The order of the unnatural-parity 2p 4ℓ levels of charges −1, −1, +2 with masses 1.5, 1, ∞

Particles 1, 2 and 3 have charges −1, −1, +2 and masses 1.5, 1, ∞, and move in continuous space. With ħ = 1,
H = p₁²/3 + p₂²/2 − 2/r₁ − 2/r₂ + 1/r₁₂,
where r₁ and r₂ are measured from particle 3.
Without the repulsion, the third Pᵉ, the second D° and the lowest Fᵉ levels coincide, in the shell 2p 4ℓ. Only the levels of parity (−1)^(L+1) are meant (ᵉ is even and ° odd), whose sectors have no s orbitals. In all these sectors the continuum starts at E∞ = −0.75, the 2p energy of the pair (1, 3). Prove in which order the levels lie, by enclosing their binding energies B = E∞ − E.

Bounds and intervals are rounded outwards (lower ends down, upper ends up). So are the percentages, which come from the printed intervals.

First-order perturbation theory, which proves no order, starts from B = 0.1250 and raises the energies by these amounts:
level | direct repulsion | B
Pᵉ | 0.1130 | 0.0120
D° | 0.1200 | 0.0050
Fᵉ | 0.1230 | 0.0020
It suggests the energy order Pᵉ < D° < Fᵉ.

A proof needs an upper bound on one level to fall below a lower bound on another. Bazley's projection replaces 1/r₁₂ by the inverse of the matrix of r₁₂ on j hydrogenic states, which by Cauchy–Schwarz lowers every level. It bounds B for each level and for the next one of its sector:
level | j | B ≤ | next level's B ≤ | exponents of r₁, r₂ in its trial function
Pᵉ | 13 | 0.0361 | 0.0224 | (1.5, 0.25) (1.7, 1.7)
D° | 11 | 0.0327 | 0.0208 | (1.5, 0.19) (1.7, 1.7)
Fᵉ | 9 | 0.0318 | 0.0203 | (1.5, 0.33) (1.2, 1.2)

With ρ the bound on the next level, Temple's inequality E ≥ ⟨H⟩ − σ²/(ρ − ⟨H⟩) turns a function of small variance σ² into a lower bound, and Lehmann's method picks the best one. Rayleigh–Ritz gives the upper bound. The functions are those exponentials times angular factors and polynomials of degree up to Ω in r₁, r₂, r₁₂. Some exponents were tuned beforehand with dozens of terms, which the times leave out. Brackets give the best interval for B so far, Bazley's bound included. A level is refined, up to Ω = 11 or 380 terms, only while its interval overlaps another's, and otherwise keeps its last one.
Ω = 2 (up to 16 terms, 0.2 s): Pᵉ [0.0340, 0.0361], D° [0.0312, 0.0327], Fᵉ [0.03153, 0.03168]. In energy, this puts Pᵉ below D° and Fᵉ.
Ω = 3 (up to 38 terms, 0.4 s): D° [0.03199, 0.03270], Fᵉ [0.031550, 0.031564]. In energy, this puts D° below Fᵉ.

So the energies obey Pᵉ < D° < Fᵉ. Between neighbours whose order is proved, B falls by 3.8 to 12% from Pᵉ to D° and 1.3 to 3.6% from D° to Fᵉ. First order has every proved pair right. Upper bounds on the energies alone would have put Fᵉ below D° at Ω = 2.